The monomer–dimer gas on a two-dimensional net with coordination 5 and 6

The infinite net has sites A, B and C in each cell (r₁,r₂). The bonds are A–B, A–B(−1,0), A–C, A–C(0,−1), A–C(−1,−1), B–C, B–C(1,0), B–C(0,−1) and their translates, where a bare letter means cell 0. Dimers cover bonds, no two sharing a site, with activity z = 1/4. Bound the pressure p = lim (ln Z)/N per site.

Bounds are rounded outwards (lower ones down, upper ones up). Gaps and percentages come from the printed numbers.

By Heilmann–Lieb the matching polynomial's roots are real, with squares x ≤ 4(6 − 1) = 20. So p is the mean of g(x) = ½ ln(1 + (1/4)x), whose derivatives alternate in sign. By Godsil, ⟨xᵏ⟩ counts closed walks of length 2k on the tree of self-avoiding paths.

From A or B, the paths of 1, 2, … steps number 5, 23, 90, 360, 1386, and the closed walks of 2, 4, … steps 5, 5² + 2×4 + 3×5 = 48, 5³ + 2×5×23 + 2×4² + 3×5² + 90 = 552, then 6902 and 90582.
From C, the paths of 1, 2, … steps number 6, 24, 100, 380, 1488, and the closed walks of 2, 4, … steps 6, 6² + 6×4 = 60, 6³ + 2×6×24 + 6×4² + 100 = 700, then 8816 and 116212.
With four rings of 3 bonds per cell, the mean first departs from that on the tree of all non-reversing paths at k = 3: 1828/3 − 6×4/3 = 1804/3.

For k = 0, 1, …, the moments mₖ = ⟨xᵏ⟩ begin 1, 16/3, 52, 1804/3, 7540, 297376/3, 1344284, 55904648/3. The means of (20 − x)xᵏ begin 44/3, 164/3, 1316/3, 13460/3, 155024/3, 1914668/3.

A Gauss, Radau or Lobatto rule replaces the spectrum by a few weighted nodes with the same moments up to order K, fixing none, one or both ends of x's range as nodes. The others are the roots of a polynomial that is orthogonal under the weight which vanishes at those ends. The rule integrates a Hermite interpolant of g, whose remainder has one sign, so rules with a node at 0 give lower bounds and the others upper bounds.
K = 1: Lobatto gives (11/15) g(0) + (4/15) g(20), so p ≥ 0.238.
   Gauss gives g(16/3), so p ≤ 0.424.
K = 2: Radau gives (53/117) g(0) + (64/117) g(39/4), so p ≥ 0.337.
   Radau gives (484/537) g(41/11) + (53/537) g(20) ≈ 0.2967 + 0.0884, so p ≤ 0.386.
K = 3: Lobatto gives (646/1645) g(0) + 0.5689 g(329/41) + (283/7365) g(20) ≈ 0 + 0.313 + 0.034, so p ≥ 0.347.
   Gauss, from the roots of 53x² − 729x + 1132, gives 0.6516 g(1.784) + 0.3484 g(11.97) ≈ 0.1202 + 0.2412, so p ≤ 0.362.
K = 4: Radau, from the roots of 283x² − 5031x + 17144, gives 0.2933 g(0) + 0.4638 g(4.596) + 0.2429 g(13.18) ≈ 0 + 0.1774 + 0.1770, so p ≥ 0.3544.
   Radau, from the roots of 323x² − 3921x + 4954, gives 0.5945 g(1.432) + 0.39050 g(10.707) + 0.01504 g(20) ≈ 0.0910 + 0.2542 + 0.0135, so p ≤ 0.3587.
K = 5: Lobatto, from the roots of 9908x² − 160637x + 475833, gives 0.26729 g(0) + 0.44375 g(3.901) + 0.28314 g(12.31) + 0.0058168 g(20) ≈ 0 + 0.1510 + 0.1990 + 0.0052, so p ≥ 0.3552.
   Gauss, from the roots of 5028x³ − 109423x² + 580215x − 427988, gives 0.47388 g(0.8768) + 0.34636 g(6.983) + 0.17976 g(13.90) ≈ 0.0470 + 0.1749 + 0.1347, so p ≤ 0.3566.
K = 6: Radau, from the roots of 106997x³ − 2749645x² + 19833136x − 34617611, gives 0.21612 g(0) + 0.37426 g(2.5689) + 0.27021 g(8.7722) + 0.13941 g(14.357) ≈ 0 + 0.09283 + 0.15685 + 0.10621, so p ≥ 0.35589.
   Radau, from the roots of 635926x³ − 12878250x² + 61715073x − 39387703, gives 0.4420 g(0.7518) + 0.34274 g(6.1905) + 0.21303 g(13.309) + 0.002205 g(20) ≈ 0.03806 + 0.16026 + 0.15604 + 0.00198, so p ≤ 0.35634.

Gaps are relative to the last row's midpoint, p ≈ 0.356, and some odd K are skipped.
K | p ≥ | p ≤ | gap/p
6 | 0.35589 | 0.35634 | 0.13%
7 | 0.35597 | 0.35612 | 0.042%
8 | 0.356043 | 0.356094 | 0.014%
10 | 0.3560607 | 0.3560666 | 0.0017%
12 | 0.35606269 | 0.35606342 | 0.00021%
These rules and 12 exact moments took 2 s. The Mayer series begins 2/3 − 13/16 + 451/288 − 1885/512 ≈ −2.262, with growing terms. Over a range of z, K = 8 gives:
z | p ≥ | p ≤
1/16 | 0.131565 | 0.131566
1/8 | 0.223775 | 0.223778
1/4 | 0.356043 | 0.356094
1/2 | 0.52956 | 0.53015
1 | 0.7402 | 0.7439
5/2 | 1.062 | 1.082

The covered share of the sites is ρ = ⟨zx/(1 + zx)⟩. Its derivatives in x alternate too, and the rules without the top node are Padé approximants. These are the first few.
ρ ≤ 16z/(3 + 16z) ≤ 0.5715
ρ ≥ 64z/(12 + 117z) ≥ 0.3878
ρ ≤ (848z + 3396z²)/(159 + 2187z + 3396z²) ≤ 0.4622
ρ ≥ (4528z + 36348z²)/(849 + 15093z + 51432z²) ≥ 0.4343
ρ ≤ (80448z + 966400z² + 1283964z³)/(15084 + 328269z + 1740645z² + 1283964z³) ≤ 0.4451
K = 12 gives 0.4420931 ≤ ρ ≤ 0.4421016. The Bethe approximation, which ignores rings, gives p ≈ 0.35697, and that lies 0.25% of p above the upper bound.